Flux 0 or π in the Hubbard model on a chain with triangles and five sites per cell

Spin-½ electrons move on an infinite one-dimensional lattice with sites A, B, C, D and E in each cell. Each cell's bonds, with the far end's cell offset in brackets, are of four types:
  α: A–B
  β: A–C, C–A(1)
  γ: A–D, A–E
  δ: D–E
Coordination numbers are 5 for A, 1 for B, and 2 for C, D and E.

  H = −Σ_bonds t T_ij + Σ_sites U d_i,

with T_ij = Σ_σ (c†_iσ c_jσ + h.c.), n_i = n_i↑ + n_i↓ and d_i = n_i↑ n_i↓. Here t = 1 and U = 10. In a second model t has the opposite sign on A–D, in every cell. Which has the lower ground-state energy per site e, at n = 4/5, 1, 6/5, 8/5 and 9/5 electrons per site?

Bounds are rounded outwards (lower ones down, upper ones up), and a tiny safety margin can shift even round values. Gaps come from the printed numbers.

Only the product of signs around a ring matters. The mean diagonal element of the k-th power of the matrix −t_ij sums closed walks of k steps. For k = 2 to 5 it is 2.4, −1.2, 12.8 and −12 in the first model, and 2.4, 1.2, 12.8 and 12 in the second, so rings of three sites tell them apart.

Lower bounds come from Anderson's argument. In a symmetry-averaged state equivalent terms have equal means, so one cell of H − μ Σ n_i has the same mean as any cluster operator h with the same total coefficient for each type of term. That mean is at least the lowest level of h over all particle numbers, or the sum of these if several clusters share h. The equivalent sites are D ~ E. In the second model the symmetries may change signs of c, so within a type a hopping on a reversed bond counts with a minus sign. The coefficients are optimized on the sites A0 B0 D0 E0 (I) and A0 C0 D0 E0 (II), and then on A0 C0 A1 B1 C1 D1 E1 A2, there with T_ij and S_i·S_j allowed on further pairs (S_i the spin at i), in 6 s a point. Sites are named by position, so B1 is site B of cell 1. Upper bounds are from matrix-product states of bond dimension up to 56. The gap between the two is given relative to the energy that the upper bound gains over uncorrelated sites, filled at random so as to minimize just the on-site terms.

For the first model at n = 6/5, with sites numbered from 1 as listed, the coefficients on four sites, at μ = 8.62, round to
  h on I = −T_12 − 0.63(T_13 + T_14)/2 − 0.23 T_34 + 2.95 d_1 + 10 d_2 + 5.51(d_3 + d_4)/2 − 2.51 n_1 − 8.62 n_2 − 4.72(n_3 + n_4)/2.
  h on II = −2 T_12 − 1.37(T_13 + T_14)/2 − 0.77 T_34 + 7.05 d_1 + 10 d_2 + 14.49(d_3 + d_4)/2 − 6.11 n_1 − 8.62 n_2 − 12.52(n_3 + n_4)/2.
With 0, 1, 2, … electrons the lowest levels are about 0.00, −8.78, −12.05, −14.53, −16.639, −16.636, −16.06, −15.29, −13.24 on I; 0.00, −9.81, −17.57, −23.86, −29.290, −29.291, −28.03, −26.27, −22.96 on II. The proved minima give e ≥ [−16.6395 − 29.2913 + 8.62 × 6]/5 ≥ 1.1578. A separate certificate, not shown, has less rounded coefficients, and its own minima over all particle numbers give 1.1584.

For the second, the coefficients on four sites, at μ = 8.6, round to
  h on I = −T_12 + 0.29 T_13 − 0.29 T_14 − 0.31 T_34 + 2.91 d_1 + 10 d_2 + 3.02 d_3 + 3.02 d_4 − 2.55 n_1 − 8.6 n_2 − 2.61 n_3 − 2.61 n_4.
  h on II = −2 T_12 + 0.71 T_13 − 0.71 T_14 − 0.69 T_34 + 7.09 d_1 + 10 d_2 + 6.98 d_3 + 6.98 d_4 − 6.05 n_1 − 8.6 n_2 − 5.99 n_3 − 5.99 n_4.
The levels are about 0.00, −8.76, −11.97, −14.86, −17.185, −17.189, −16.83, −15.83, −13.79 on I; 0.00, −9.75, −16.80, −23.40, −28.621, −28.619, −27.93, −25.71, −22.21 on II. The proved minima give e ≥ [−17.1891 − 28.6215 + 8.6 × 6]/5 ≥ 1.1578. A separate certificate with less rounded coefficients gives 1.1583.

The table's other lower bounds, including all those on 8 sites, come from separate certificates that are not shown. Unless stated otherwise, what follows uses the better lower bound in each row.
n | model | lower bound, 4 sites | lower bound, 8 sites | upper bound | uncorrelated sites | gap
4/5 | first | −0.8416 | −0.6916 | −0.6800 | 0 | 1.7%
4/5 | second | −0.8416 | −0.6259 | −0.6090 | 0 | 2.8%
1 | first | −0.5358 | −0.2731 | −0.2676 | 0 | 2.1%
1 | second | −0.5358 | −0.2731 | −0.2676 | 0 | 2.1%
6/5 | first | 1.1584 | 1.3741 | 1.3910 | 2.0000 | 2.8%
6/5 | second | 1.1583 | 1.3083 | 1.3200 | 2.0000 | 1.7%
8/5 | first | 5.2291 | 5.3622 | 5.3792 | 6.0000 | 2.7%
8/5 | second | 5.0978 | 5.2140 | 5.2184 | 6.0000 | 0.56%
9/5 | first | 7.4925 | 7.5608 | 7.5767 | 8.0000 | 3.8%
9/5 | second | 7.4313 | 7.4748 | 7.4901 | 8.0000 | 3.0%

The second energy minus the first lies, at
  n = 4/5: between −0.6259 + 0.6800 = 0.0541 and −0.6090 + 0.6916 = 0.0826, so the first model is lower.
  n = 1: between −0.2731 + 0.2676 = −0.0055 and −0.2676 + 0.2731 = 0.0055, so these bounds do not decide. The energies are in fact equal: up to signs of c the second model reverses every t, and so does particle–hole conjugation.
  n = 6/5: between 1.3083 − 1.3910 = −0.0827 and 1.3200 − 1.3741 = −0.0541, so the second model is lower.
  n = 8/5: between 5.2140 − 5.3792 = −0.1652 and 5.2184 − 5.3622 = −0.1438, so the second model is lower.
  n = 9/5: between 7.4748 − 7.5767 = −0.1019 and 7.4901 − 7.5608 = −0.0707, so the second model is lower.
The 4-site bounds already decide n = 8/5 and 9/5. By continuity the two energies cross between n = 4/5 and 6/5.